A lower bound on the ³P° energy of Cl¹⁵⁺, starting from three moments of the distance between electrons

In Cl¹⁵⁺, N = 2 electrons move around a fixed nucleus of charge Z = 17. In atomic units their nonrelativistic Hamiltonian is H = h₁ + h₂ + 1/r₁₂, with h = −½∇² − Z/r. We bound E, the lowest energy with total spin S = 1, orbital angular momentum L = 1 and odd parity, in the continuum and not just in a basis set. H conserves those and the z components of S and L, so we fix them all. States and levels of H always mean those of this sector. Working is shown rounded, but the final bounds have been verified in interval arithmetic from the exact integrals. Bounds on E are rounded outwards, and the windows between them come from the printed numbers. Some other working uses unrounded values, so its last digits may not match, and a number printed as zero may only be small.

Shells and pairs
The levels of h are −Z²/2n², which is −144.5 for the K shell (1s) and −36.125 for the L shell (2s and 2p). Call everything orthogonal to them external, or X. There h ≥ −Z²/18 = −16.056. All the spins are parallel, so the K shell holds at most one electron. The lowest occupation of the shells is KL, with a one-electron energy of −(5/8)Z² = −180.625. Its only ³P° term comes from the configuration 1s 2p.

The mean of any function of r₁₂ in a pair state is a combination of the direct and exchange radial integrals F^k and G^k of its k-th Legendre component. For Z = 1 these are:
integral | r₁₂ | 1/r₁₂ | 1/r₁₂²
F⁰(1s,2p) | 2549/486 | 59/243 | 0.08833
G¹(1s,2p) | −896/2187 | 112/2187 | 256/3645

They scale as 1/Z, Z and Z². Here are the pair states at Z = 17, with the mean number of pairs that the ³P° term has in each.
pair | number | integrals | ⟨r₁₂⟩ | ⟨1/r₁₂⟩ | ⟨1/r₁₂²⟩
1s2p ³P° | 1 | F⁰ − (1/3)G¹ | 0.3166 | 3.837 | 18.76

The upper bound
Summed over the pairs, the repulsion is 3.837, so the hydrogenic state has the energy −176.788. With Z − q in place of Z in its orbitals, it has −(5/8)(Z² − q²) + 0.2257(Z − q). That is least at q = 0.181, and gives E ≤ −176.808. Hydrogenic orbitals with the separate charges 17 for 1s and 16.3 for 2p give E ≤ −176.853.

A first lower bound
Bazley's inequality says that 1/r₁₂ ≥ Π(Π r₁₂ Π)⁻¹Π for any projector Π on pair states. Take Π to project on the KL pair states. The resulting Hamiltonian conserves the occupation of the shells. A pair within Π keeps a repulsion of 1/⟨r₁₂⟩. All other pairs keep nothing.

In KL the repulsion kept is 3.159, which gives an energy of −177.466. Each other occupation that occurs in the sector has a floor under its energy.
occupation | floor
KX | −160.556
L² | −72.250
LX | −52.181
X² | −32.111
Every floor is higher, so E ≥ −177.466.

Spending the spare energy
The other occupations have energy to spare, and we can trade it for more repulsion in the lowest one. Write V = 1/r₁₂, W = Π(Π r₁₂ Π)⁻¹Π and Q = 1 − Π. Bazley's inequality loses Δ = ΠVΠ − W. For any operator Y, expanding (1 − r₁₂Y)†V(1 − r₁₂Y) ≥ 0 gives V ≥ Y + Y† − Y†r₁₂Y. With Y = (1 − τ)W + τVΠ, that is V ≥ ΠVΠ − (1 − τ)²Δ + τ(QVΠ + ΠVQ). The last term takes the pair out of Π, and we remove it by completing a square with any κ > 0:
V ≥ ΠVΠ − (1 − τ)²Δ − τ²σ²/κ − κQ, where σ² = ΠV²Π − (ΠVΠ)².
The best τ is Δκ/(Δκ + σ²), which recovers τΔ. In return, a pair that is outside Π now attracts with strength κ.

For example, 1s2p ³P° has Δ = 3.837 − 1/0.3166 = 0.678 and σ² = 18.76 − 3.837² = 4.04. For small κ a class of pairs recovers about κΔ²/σ². Q can be divided as well. Let a pair with both electrons external pay κ′ in place of κ. If σ′² is the share of σ² that comes from such states, then σ²/κ becomes (σ² − σ′²)/κ + σ′²/κ′. Finding σ′² takes further exact integrals, beyond the three moments. Summed over the pairs:
pairs | Δ | σ² | σ′² | Δ²/σ²
KL | 0.678 | 4.04 | 1.27 | 0.11

Each other occupation pays for every pair whose removal leaves the same shells as removing a pair from KL. Its spare energy, the height of its floor above −177.466, has to cover both that payment and the gain in the bound.
occupation | spare energy | payment
KX | 16.91 | κ
L² | 105.2 | κ
LX | 125.3 | κ
X² | 145.4 | κ′

We optimize the prices in several forms, to two digits, and note which occupation has the least left over.
form | κ | κ′ | least left over | gain
all equal | 16 | 16 | KX | 0.494
all free | 16 | 140 | KX | 0.535

The proof
KL pairs: σ²/κ is 2.77/16 + 1.27/140 = 0.182, so take τ = 0.79 ≈ 0.678/(0.678 + 0.182). The loss is 0.21²·0.678 + 0.79²·0.182 = 0.144.
So KL keeps a repulsion of 3.837 − 0.143 = 3.694, for an energy of −176.931. After paying, the lowest other floors are −160.556 − 16 = −176.556 for KX, −32.111 − 140 = −172.111 for X² and −72.250 − 16 = −88.250 for L².

Result
−176.932 ≤ E ≤ −176.853. The window of 0.079 is 2.1% of the hydrogenic state's repulsion, where Bazley's inequality alone left 0.613. For comparison, we try the hydrogenic states of two other terms, each at its best q. Only 1s 2s ³S comes out below our window. It has a repulsion of 0.1879Z, so with q = 0.150 its energy is at most −177.444. That proves that the lowest ³P° state lies at least 0.512 above the lowest ³S state.